Magnetization curves of an Ising model on the simple cubic lattice, with J₁, J₂, J₃, J₄ and J₆

The infinite simple cubic lattice consists of the integer points (x, y, z), with metric R² = x² + y² + z². Each site has a spin σ = ±1, and H = Σ J σᵢσⱼ, counting each pair once, with couplings labelled by symmetry class.

class | R² | example | pairs per site
1 | 1 | (0,0,0) to (1,0,0) | 3
2 | 2 | (0,0,0) to (1,1,0) | 6
3 | 3 | (0,0,0) to (1,1,1) | 4
4 | 4 | (0,0,0) to (2,0,0) | 3
6 | 6 | (0,0,0) to (2,1,1) | 12

Bound the least energy per site E₀ at each magnetization M from 0 to 1, for (J₁, J₂, J₃, J₄, J₆) = (6, 2, −1, −1, 1), (12, −2, 7, −5, 3), (8, 3, 2, −1, −1) and (4, −3, 2, −3, 4).

With spatial averages M = ⟨σ⟩ and C = ⟨σᵢσⱼ⟩, the energy per site is E = 3J₁C₁ + 6J₂C₂ + 4J₃C₃ + 3J₄C₄ + 12J₆C₆. An inequality that holds in every state of a small cluster can be averaged over all the cluster's symmetry images. That makes it a linear constraint on these moments in any configuration, periodic or not. Below, a, b, c, … are the values on a cluster's sites, in order, and brackets give the classes of their pairs. Coexisting domains of two structures attain the chord between their points (M, E). Kanamori's method proves a chord to be E₀ by writing E minus the chord as a sum of nonnegative terms.

For (6, 2, −1, −1, 1), E = 18C₁ + 12C₂ − 4C₃ − 3C₄ + 12C₆. A search of periodic cells suggests these structures, with moments (M, C₁, C₂, C₃, C₄, C₆):
I: σ = −1 only where y + z ≡ 0 mod 2 (2-site cell); (0, −1/3, −1/3, 1, 1, −1/3); E = −21
II: σ = −1 only at (0,0,0), with periods (1,1,1), (1,−1,1), (−1,1,1) (4-site cell); (1/2, 0, 0, 1, 1, 0); E = −7
III: σ = +1 everywhere; (1, 1, 1, 1, 1, 1); E = 35

On the right triangle a (0,0,0), b (2,0,0), c (0,1,1) [ac in class 2; ab in 4; bc in 6], ⟨(b+c−a)²⟩ = 3 − 2C₂ − 2C₄ + 2C₆ ≥ 1, as the sum is odd, so L₁ = 1 − C₂ − C₄ + C₆ ≥ 0.
On the right triangle a (0,0,0), b (1,1,0), c (0,0,1) [ac in 1; ab in 2; bc in 3], (a−b+c)² ≥ 1 gives L₂ = 1 + C₁ − C₂ − C₃ ≥ 0.
On the square a (0,0,0), b (1,0,0), c (0,1,0), d (1,1,0) [ab, ac, bd, cd in 1; ad, bc in 2], ⟨(a+b+c+d−1)²⟩ = 5 − 8M + 8C₁ + 4C₂ ≥ 1, so L₃ = 1 − 2M + 2C₁ + C₂ ≥ 0.
On the tetrahedron a (−1,−1,−1), b (1,0,0), c (0,1,0), d (0,0,1) [bc, bd, cd in 2; ab, ac, ad in 6], ⟨(a+b+c+d−1)²⟩ = 5 − 8M + 6C₂ + 6C₆ ≥ 1, so L₄ = 2 − 4M + 3C₂ + 3C₆ ≥ 0.
Chord I–II is exact, as E − (28M − 21) = 3L₁ + 2L₂ + 8L₃ + 3L₄ + 2(1 − C₃) ≥ 0.
On (0,0,0), (2,1,1) [in class 6], L₅ = ⟨(1−a)(1−b)⟩ = 1 − 2M + C₆ ≥ 0.
On (0,0,0), (1,1,0) [in class 2], L₆ = ⟨(1−a)(1−b)⟩ = 1 − 2M + C₂ ≥ 0.
On (0,0,0), (1,0,0) [in class 1], L₇ = ⟨(1−a)(1−b)⟩ = 1 − 2M + C₁ ≥ 0.
Chord II–III is exact, as E − (84M − 49) = 4L₂ + 12L₅ + 16L₆ + 14L₇ + 3(1 − C₄) ≥ 0.

So in a field, with energy E − hM, M = 0 for 0 < h < 28, M = 1/2 for 28 < h < 84 and M = 1 for h > 84. A linear program at fixed M also bounds E₀, starting from the range that the one-site moment leaves each term alone (Fréchet's inequalities). The table gives its bound at the M of I and II as larger clusters are admitted, and the worst gap there, relative to the 21 by which I beats a random arrangement with the same M, which has E = 0.

M | 0 | 1/2 | gap
each term alone (Fréchet) | −49 | −7 | 133%
plus L on ≤ 3 sites | −49 | −7 | 133%
plus L on ≤ 4 sites | −21 | −7 | 0

For (12, −2, 7, −5, 3), E = 36C₁ − 12C₂ + 28C₃ − 15C₄ + 36C₆. The candidates are:
IV: σ = −1 only where x + y + z ≡ 0 mod 2 (2-site cell, rock-salt order); (0, −1, 1, −1, 1, 1); E = −55
V: σ = −1 only where 3x + 3y + 2z ≡ 0, 1 mod 6 (6-site cell); (1/3, −1/3, 5/9, −1/3, 5/9, 1/9); E = −97/3
VI: σ = −1 only where 2x + 2y + z ≡ 0 mod 4 (4-site cell); (1/2, 0, 1/3, 0, 2/3, 0); E = −14
VII: σ = −1 only at (0,0,0), with periods (2,0,0), (0,2,0), (0,0,2) (8-site cell); (3/4, 1/2, 1/2, 1/2, 1, 1/2); E = 29
III: M = 1, E = 73

On (1,0,0), (2,1,0), (0,0,1) [ab, ac in 2; bc in 6], (b+c−a)² ≥ 1 gives L₈ = 1 − 2C₂ + C₆ ≥ 0.
On the parallelogram a (−1,0,0), b (0,0,0), c (0,1,1), d (1,1,1) [ab, cd in 1; bc in 2; ac, bd in 3; ad in 6], ⟨(a+b+c+d−1)²⟩ = 5 − 8M + 4C₁ + 2C₂ + 4C₃ + 2C₆ ≥ 1, so L₉ = 2 − 4M + 2C₁ + C₂ + 2C₃ + C₆ ≥ 0.
On a (0,−1,0), b (−1,0,0), c (0,0,0), d (1,0,0), e (0,1,0), f (0,0,1), g (1,1,1), add these lines, whose means follow the arrows:
  g − (d + e + f) − 2c → −4M
  cd + ce + cf → 3C₁
  ab + de + df + ef − (ad + af + be + bf) − 2(dg + eg + fg) → −6C₂
  −cg → −C₃
  −(ae + bd) → −2C₄
  2(ag + bg) → 4C₆
Over 2⁷ states the least sum is −6, so L₁₀ = 6 − 4M + 3C₁ − 6C₂ − C₃ − 2C₄ + 4C₆ ≥ 0.
Chord IV–V is exact, as E − (68M − 55) = 11L₁ + 2L₈ + 15L₉ + 2L₁₀ ≥ 0.
On (0,0,0), (1,1,1) [in class 3], L₁₁ = ⟨(1−a)(1−b)⟩ = 1 − 2M + C₃ ≥ 0.
On the centred triangle a (0,1,−1), b (−1,−1,0), c (0,0,0), d (1,0,1) [ac, bc, cd in 2; ab, ad, bd in 6], ⟨(a+b−c+d−1)²⟩ = 5 − 4M − 6C₂ + 6C₆ ≥ 1, so L₁₂ = 2 − 2M − 3C₂ + 3C₆ ≥ 0.
On a (0,0,−1), b (0,−1,0), c (−1,0,0), d (0,0,0), e (1,0,0), f (0,1,0), g (1,1,0), k (1,1,1), add:
  −(b + c + e + f) − 3(a + d + g + k) → −16M
  2ad + bd + cd + eg + fg + gk → 7C₁
  ab + ac + bc + dg + ef − (be + cf + ek + fk) → C₂
  2dk + ag → 3C₃
  −(bf + ce) → −2C₄
  2(ak + bk + ck) → 6C₆
Over 2⁸ states the least sum is −9, so L₁₃ = 9 − 16M + 7C₁ + C₂ + 3C₃ − 2C₄ + 6C₆ ≥ 0.
Chord V–VI is not proved: E − (110M − 2033/29) = (291/29)L₁ + 12L₇ + (96/29)L₉ + (404/29)L₁₁ + (75/29)L₁₂ + (72/29)L₁₃ ≥ 0 falls 32/29 short, at moments (11/29, −7/29, 13/29, −7/29, 17/29, 1/29) for which no structure was found.
On the cube a (0,0,0), b (1,0,0), c (0,1,0), d (1,1,0), e (0,0,1), f (1,0,1), g (0,1,1), k (1,1,1) [ab, ac, ae, bd, bf, cd, cg, dk, ef, eg, fk, gk in 1; ad, af, ag, bc, be, bk, ce, ck, df, dg, ek, fg in 2; ak, bg, cf, de in 3], ⟨(a+b+c+d+e+f+g+k−5)²⟩ = 33 − 80M + 24C₁ + 24C₂ + 8C₃ ≥ 1, so L₁₄ = 4 − 10M + 3C₁ + 3C₂ + C₃ ≥ 0.
Chord VI–VII is exact, as E − (172M − 100) = 15L₁ + 21L₅ + 33L₇ + 27L₁₁ + L₁₄ ≥ 0.
Chord VII–III is exact, as E − (176M − 103) = 12L₁ + 24L₅ + 36L₇ + 28L₁₁ + 3(1 − C₄) ≥ 0.
So M = 0 for 0 < h < 68, M = 3/4 for 172 < h < 176 and M = 1 for h > 176. This leaves out the structures next to an unproved chord. At M = 0 the linear program's bound, with Fréchet's inequalities always kept, drops from −55 to −187/3 without L₁, −281/5 without L₈ and −347/5 without L₉. No other single L matters there.

For (8, 3, 2, −1, −1), E = 24C₁ + 18C₂ + 8C₃ − 3C₄ − 12C₆. The candidates are:
IV: M = 0, E = −29
VIII: σ = −1 only at (0,0,0), (0,1,1), (0,0,2), with periods (2,0,0), (0,2,0), (1,1,2) (8-site cell); (1/4, −1/2, 1/2, −1/2, 5/6, 2/3); E = −35/2
IX: σ = −1 only at (0,0,0), (0,1,1), with periods (2,0,0), (0,2,0), (1,1,2) (8-site cell); (1/2, 0, 1/3, 0, 2/3, 2/3); E = −4
X: σ = −1 only at (0,0,0), with periods (2,0,0), (0,2,0), (1,1,2) (8-site cell); (3/4, 1/2, 1/2, 1/2, 5/6, 2/3); E = 29/2
III: M = 1, E = 35

On a (0,0,−1), b (0,−1,0), c (−1,0,0), d (0,0,0), e (1,0,0), f (0,1,0), g (1,1,0), k (0,0,1), l (1,1,1), add:
  −2(e + f + k + l) − 3d − 5g → −16M
  2(eg + fg + gl) + ad + bd + cd + de + df + dk → 12C₁
  3(ab + ac + bc + dg) + 2(el + fl + kl) + ef + ek + fk − (ae + af + be + bk + cf + ck) → 15C₂
  2gk → 2C₃
  −(ak + bf + ce) → −3C₄
  −4(al + bl + cl) → −12C₆
Over 2⁹ states the least sum is −14, so L₁₅ = 14 − 16M + 12C₁ + 15C₂ + 2C₃ − 3C₄ − 12C₆ ≥ 0.
Chord IV–VIII is exact, as E − (46M − 29) = 3L₃ + 6L₇ + 6L₁₁ + L₁₅ ≥ 0.
On the sites of L₁, (a−b+c)² ≥ 1 gives L₁₆ = 1 + C₂ − C₄ − C₆ ≥ 0.
On (2,1,0), (1,2,0), (0,0,1) [ab in 2; ac, bc in 6], (a+b−c)² ≥ 1 gives L₁₇ = 1 + C₂ − 2C₆ ≥ 0.
On the sites of L₁₄, ⟨(a+b+c+d+e+f+g+k−3)²⟩ = 17 − 48M + 24C₁ + 24C₂ + 8C₃ ≥ 1, so L₁₈ = 2 − 6M + 3C₁ + 3C₂ + C₃ ≥ 0.
Chord VIII–IX is not proved: E − (54M − 220/7) = (81/7)L₇ + (33/7)L₁₁ + (3/7)L₁₅ + (12/7)L₁₆ + (18/7)L₁₇ + (17/7)L₁₈ ≥ 0 falls 3/7 short, at moments (5/14, −2/7, 3/7, −2/7, 5/7, 5/7) for which no structure was found.
On the sites of L₄, ⟨(b+c+d−a−1)²⟩ = 5 − 4M + 6C₂ − 6C₆ ≥ 1, so L₁₉ = 2 − 2M + 3C₂ − 3C₆ ≥ 0.
Chord IX–X is exact, as E − (74M − 41) = 18L₇ + 6L₁₁ + 2L₁₄ + 3L₁₆ + 3L₁₉ ≥ 0.
Chord X–III is exact, as E − (82M − 47) = 6L₆ + 24L₇ + 8L₁₁ + 3L₁₆ + 3L₁₉ ≥ 0.
So M = 0 for 0 < h < 46, M = 3/4 for 74 < h < 82 and M = 1 for h > 82. This leaves out the structures next to an unproved chord.

For (4, −3, 2, −3, 4), E = 12C₁ − 18C₂ + 8C₃ − 9C₄ + 48C₆. The candidates are:
XI: σ = −1 only where 2x + 2y + z ≡ 0, 1 mod 4 (4-site cell); (0, −2/3, 1/3, 0, 1/3, −1/3); E = −33
XII: σ = −1 only where 3x + 3y + z ≡ 0, 1 mod 6 (6-site cell); (1/3, −1/9, 1/9, 1/3, 5/9, −1/3); E = −65/3
VI: M = 1/2, E = −12
III: M = 1, E = 41

On (1,2,0), (0,0,1), (2,1,2) [all pairs in class 6], (a+b+c)² ≥ 1 gives L₂₀ = 1 + 3C₆ ≥ 0.
On the sites of L₁₅, add:
  k − g − 2(a + b + c) − 3(d + l) → −12M
  2(ad + bd + cd) + eg + fg + gl − dk → 8C₁
  2(ab + ac + bc) + dg + ef − (ae + af + be + bk + cf + ck + el + fl) − 2kl → −2C₂
  3dl − gk → 2C₃
  −(ak + bf + ce) → −3C₄
  3(al + bl + cl) → 9C₆
Over 2⁹ states the least sum is −10, so L₂₁ = 10 − 12M + 8C₁ − 2C₂ + 2C₃ − 3C₄ + 9C₆ ≥ 0.
On a (0,0,−1), b (0,−1,0), c (−1,0,0), d (0,0,0), e (1,0,0), f (0,1,0), g (1,−1,1), k (0,0,1), l (−1,1,1), m (1,1,1), add:
  4k + e + f − 3(b + c + g + l) − 4(d + m) − 6a → −20M
  6ad + 3(bd + cd) − (de + df) − 4dk → 6C₁
  4(ab + ac) + ek + fk − 2(ae + af + eg + em + fl + fm) − 3(bk + ck + gk + kl) − 4km → −18C₂
  4dm + 3(dg + dl) → 10C₃
  2(gm + lm) − 2(bf + ce) − 6ak → −6C₄
  6am + 4(ag + al + bl + cg) + 3(bm + cm) + el + fg → 30C₆
Over 2¹⁰ states the least sum is −22, so L₂₂ = 11 − 10M + 3C₁ − 9C₂ + 5C₃ − 3C₄ + 15C₆ ≥ 0.
On a cluster of 9 sites, optimized weights (not listed), checked on all 2⁹ states, give L₂₃ = 13 − 20M + 6C₁ − 3C₂ + 4C₃ − 3C₄ + 15C₆ ≥ 0.
Chord XI–XII is not proved: E − (34M − 2867/83) = (213/83)L₁ + (147/83)L₁₂ + (328/83)L₂₀ + (54/83)L₂₁ + (60/83)L₂₂ + (64/83)L₂₃ ≥ 0 falls 128/83 short, at moments (17/83, −89/249, 49/249, 5/83, 39/83, −1/3) for which no structure was found.
Chord XII–VI is exact, as E − (58M − 41) = 3L₁ + 6L₅ + 3L₁₂ + 2L₂₃ ≥ 0.
Chord VI–III is exact, as E − (106M − 65) = 9L₁ + 30L₅ + 12L₇ + 8L₁₁ + 3L₁₂ ≥ 0.
So M = 1/2 for 58 < h < 106 and M = 1 for h > 106. This leaves out the structures next to an unproved chord. At M = 0 the linear program's bound drops from −33 to −237/7 without L₁, −649/17 without L₂₀ and −317/9 without L₂₂. No other single L matters there.

The searches whose results were kept took 0.8 s, with candidate clusters and inequalities already listed.